Three electrons on a ring with a sideways force

Three electrons (ħ = m = 1) move in the continuum on a ring of circumference 8, with −4 ≤ x ≤ 4, in the potential v(x) = −cos(πx/4). They have the softened Coulomb repulsion w(r) = 2/√(r² + 0.0625) along the chord r = (8/π)|sin(πΔx/8)|. E is the lowest doublet without flux. What does a flux Φ of half a quantum do?

Bounds, including those on w and one-electron levels, are rounded outwards (lower ones down, upper ones up). Gaps come from the printed numbers.

The lowest one-electron levels are:
Φ | orbital | free wavenumber | energy to first order in v | certified at least
0 | 1 | 0 | 0 + 0 | −0.628
0 | 2, 3 | ±(1/4)π | 0.308 + 0 ± 0 | 0.073, 0.616
0 | 4, 5 | ±(1/2)π | 1.234 + 0 ± 0 | 1.305, 1.389
½ | 1, 2 | ±(1/8)π | 0.077 + 0 ± 0.500 | −0.628, 0.065
½ | 3, 4 | ±(3/8)π | 0.694 + 0 ± 0 | 0.698, 0.995
Dropping w gives E ≥ −2 × 0.628 + 0.073 = −1.183, and w ≥ w(8/π) ≥ 0.781 for each of three pairs raises that to 1.160.

A preliminary trial state gives E ≤ 3.52. Bazley's inequality w ≥ P[P(w + c)⁻¹P]⁻¹P − c holds for any projection P and shift c > 0. If P keeps the orbital products with energy under the cutoff 3.52 + 3c, all others stay at or above 3.52, and a finite matrix gives the bound. Projected singly, the pairs in the orbitals (1,1,2), even or odd under exchange, would trade means for harmonic means:
pair | number | ⟨w⟩ | 1/⟨1/(w + 0.5)⟩ − 0.5
(1,1) even | 1 | 3.182 | 2.264
(1,2) odd | 1.5 | 2.226 − 0.851 ≈ 1.375 | 1.225
(1,2) even | 0.5 | 2.226 + 0.851 ≈ 3.077 | 2.172
First order is about −1.183 + 3.182 + 1.5 × 1.375 + 0.5 × 3.077 ≈ 5.600. The cutoff 5.02 keeps 96 doublets and gives 3.489. The best trial state's main configurations in the first eight orbitals have these uncertified weights.
orbitals | energy | in that matrix's lowest state | in the best trial state
(1,2,3) | −0.628 + 0.073 + 0.616 = 0.061 | 0.4169 | 0.4176
(1,1,2) | −2 × 0.628 + 0.073 = −1.183 | 0.2671 | 0.2522
(1,3,4) | −0.628 + 0.616 + 1.305 = 1.293 | 0.0870 | 0.0918
(1,1,4) | −2 × 0.628 + 1.305 = 0.049 | 0.0891 | 0.0885
(1,2,5) | −0.628 + 0.073 + 1.389 = 0.834 | 0.0805 | 0.0829
(2,3,5) | 0.073 + 0.616 + 1.389 = 2.078 | 0.0138 | 0.0154
(2,3,3) | 0.073 + 2 × 0.616 = 1.305 | 0.0118 | 0.0119
all others | – | 0.0338 | 0.0397

Rayleigh–Ritz gives upper bounds, and gaps are relative to w's effect, 4.69.
c | cutoff | states | lower | upper | gap | time
0.5 | 5.02 | 96 | 3.489 | 3.510 | 0.45% | 40 ms
2 | 9.52 | 240 | 3.4980 | 3.5051 | 0.15% | 70 ms
5 | 18.52 | 644 | 3.5015 | 3.5034 | 0.041% | 0.24 s
10 | 33.52 | 1574 | 3.50247 | 3.50294 | 0.010% | 1.7 s
So 3.50247 ≤ E ≤ 3.50294. The trial state has ⟨Σw⟩ ≈ 3.43 and largest natural occupations 1.528, 0.941, 0.361, 0.093.

The same method encloses the other states.
state | bound without w | main orbitals and weight | lower | upper | minus E
lowest quartet at Φ = 0 | 0.061 | (1,2,3), 81% | 3.493423 | 3.493519 | [−0.009517, −0.008951]
lowest doublet at Φ = ½ | −1.191 | (1,1,4), 29% | 3.41982 | 3.42029 | [−0.08312, −0.08218]
lowest quartet at Φ = ½ | 0.135 | (1,2,3), 79% | 3.66216 | 3.66228 | [0.15922, 0.15981]
The flux lowers the ground state by between 0.073133 and 0.073699. The ground state is a quartet at Φ = 0 and a doublet at Φ = ½.

Other repulsions give:
w | ground state at Φ = 0 | at Φ = ½ | shift
0.2/√(r² + 0.0625) | doublet [−0.5307, −0.5295] | doublet [−0.5438, −0.5426] | [−0.0143, −0.0119]
0.5/√(r² + 0.0625) | doublet [0.3489, 0.3531] | doublet [0.3229, 0.3267] | [−0.0302, −0.0222]
1/√(r² + 0.0625) | doublet [1.5846, 1.5894] | doublet [1.5291, 1.5336] | [−0.0603, −0.0510]
3/√(r² + 0.0625) | quartet [5.06973, 5.07029] | doublet [5.0577, 5.0590] | [−0.01259, −0.01073]